Thermal magnetization of the spin-½ Ising ferromagnet in a tilted field on the hexagonal diamond lattice at T = 6

The infinite hexagonal diamond lattice has sites A, B, C and D in each cell (x,y,z). The bonds are A–B, A–B(−1,0,0), A–B(0,−1,0), A–D(0,0,−1), B–C, C–D, C–D(1,0,0), C–D(0,1,0) and their translates, where a bare letter means cell 0. Each site has Pauli matrices X, Y, Z, and H is the sum of −ZᵢZⱼ over bonds and −Xᵢ − 2 Zᵢ over sites. Bound ⟨Z₁⟩, where spin 1 is on A, in any equilibrium state at temperature T = 6 that has all of H's symmetries.

Bounds are rounded outwards (lower ones down, upper ones up), unless marked "about". Gaps come from the printed numbers.

In equilibrium no local operator a can lower the free energy, which gives the energy–entropy balance ⟨a†[H,a]⟩/T ≥ ⟨a†a⟩ ln(⟨a†a⟩/⟨aa†⟩). The right side is convex, and so at least its tangent (1 + t)⟨a†a⟩ − c⟨aa†⟩ whenever c ≥ eᵗ.

Number the nearby sites 2 = B, 3 = B(−1,0,0), 4 = B(0,−1,0), 5 = D(0,0,−1), 6 = A(1,0,0), 7 = A(0,1,0), 8 = C. Then [H, X₁] = −2iY₁Z₂ − 2iY₁Z₃ − 2iY₁Z₄ − 2iY₁Z₅ − 4iY₁ and [H, Z₁] = 2iY₁, and so on. Symmetry, with complex conjugation, reduces the averages needed below to m₁ = ⟨Z₁⟩, m₂ = ⟨X₁⟩, m₃ = ⟨X₁Z₂⟩, m₄ = ⟨Z₁Z₂⟩, m₅ = ⟨Z₁Z₅⟩, m₆ = ⟨X₁Z₅⟩, m₇ = ⟨Z₁Z₂Z₃⟩, m₈ = ⟨Z₁Z₂Z₅⟩, m₉ = ⟨Z₂Z₃⟩ and m₁₀ = ⟨Z₂Z₅⟩. Each inequality is scaled to whole numbers.

For a lower bound:
a = X₂ + iY₂ + Z₂ has ⟨a†a⟩ = 3 − 2m₁ + 2m₂, ⟨aa†⟩ = 3 + 2m₁ − 2m₂ and ⟨a†[H,a]⟩ = −4 − 10m₁ − 6m₃ + 12m₄ + 4m₅ − 2m₆, and with t = 1/4, c = 9/7 gives −47 + 286m₁ − 426m₂ − 84m₃ + 168m₄ + 56m₅ − 28m₆ ≥ 0.
a = X₂ + iY₂ + Z₂ − iZ₁Y₂ has ⟨a†a⟩ = 4 − 4m₁ + 2m₂ − 2m₃ + 2m₄, ⟨aa†⟩ = 4 − 2m₂ + 2m₃ − 2m₄ and ⟨a†[H,a]⟩ = −6m₁ + 4m₂ − 10m₃ + 10m₄ + 6m₅ − 2m₆ − 8m₇ − 4m₈ + 8m₉ + 4m₁₀, and with t = 1/2, c = 5/3 gives 2 + 15m₁ − 17m₂ + 14m₃ − 14m₄ + 3m₅ − m₆ − 4m₇ − 2m₈ + 4m₉ + 2m₁₀ ≥ 0.
a = X₂ + iY₂ − Z₁X₂ − iZ₁Y₂ has ⟨a†a⟩ = 4 − 8m₁ + 4m₄, ⟨aa†⟩ = 4 − 4m₄ and ⟨a†[H,a]⟩ = −8 − 8m₁ + 8m₂ − 8m₃ + 8m₄ + 8m₅ − 16m₇ − 8m₈ + 16m₉ + 8m₁₀, and with t = 1/2, c = 5/3 gives −1 + 16m₁ + 2m₂ − 2m₃ − 17m₄ + 2m₅ − 4m₇ − 2m₈ + 4m₉ + 2m₁₀ ≥ 0.
a = X₂ + iY₂ + Z₁X₂ + iZ₁Y₂ has ⟨a†a⟩ = 4 − 4m₄, ⟨aa†⟩ = 4 + 8m₁ + 4m₄ and ⟨a†[H,a]⟩ = −24 − 24m₁ + 8m₂ + 40m₄ + 8m₅ + 16m₇ + 8m₈ − 16m₉ − 8m₁₀, and with t = −1/2, c = 5/8 gives −21 + 6m₁ + 8m₂ + 67m₄ + 8m₅ + 16m₇ + 8m₈ − 16m₉ − 8m₁₀ ≥ 0.
a = X₂ + iY₂ + Z₁X₂ + iZ₁Y₂, again, with t = −1, c = 3/8 gives −15 − 6m₁ + 8m₂ + 49m₄ + 8m₅ + 16m₇ + 8m₈ − 16m₉ − 8m₁₀ ≥ 0.
Added with weights 1, 43, 261, 64, 12, these make −1746 + 5419m₁ − 27m₂ − 4m₃ + 5m₄ + 1315m₅ − 71m₆ ≥ 0. As no m exceeds 1 in size, m₁ ≥ 324/5419, about 0.060.

For an upper bound:
a = X₂ − iY₂ has ⟨a†a⟩ = 2 + 2m₁, ⟨aa†⟩ = 2 − 2m₁ and ⟨a†[H,a]⟩ = 8 + 24m₁ + 2m₂ + 12m₄ + 4m₅, and with t = 2, c = 15/2 gives 31 − 51m₁ + m₂ + 6m₄ + 2m₅ ≥ 0.
As no m exceeds 1 in size, m₁ ≤ 40/51, about 0.784.

Imposing this for every a on k connected sites, at 12 equally spaced t up to ±1.1, with stationarity and positive density matrices on k + 1 sites, is a semidefinite program. Gaps are relative to the last interval's midpoint, 0.652.
k | shapes of k sites | unknown averages | m₁ ≥ | m₁ ≤ | gap | time
1 | 1 | 10 | −0.311 | 0.930 | 190% | 0.05 s
2 | 2 | 43 | 0.367 | 0.838 | 72% | 0.2 s
3 | 2 | 391 | 0.483 | 0.821 | 52% | 6 s
The short upper bound above beats the rows k = 2 and 3, whose grid lacks its t = 2.

At k = 3, the range is [−0.827, 0.987] without the balance inequalities, [0.442, 0.987] with only the negative t, [0.265, 0.822] with only the positive t, and [0.465, 0.987] with four t up to ±0.9. Leaving out stationarity gives [0.474, 0.823]. At other temperatures, with the t spaced to suit, it is [0.093, 0.104] at T = 24, [0.209, 0.261] at T = 12, [0.846, 0.987] at T = 3 and [0.976, 0.987] at T = 3/2.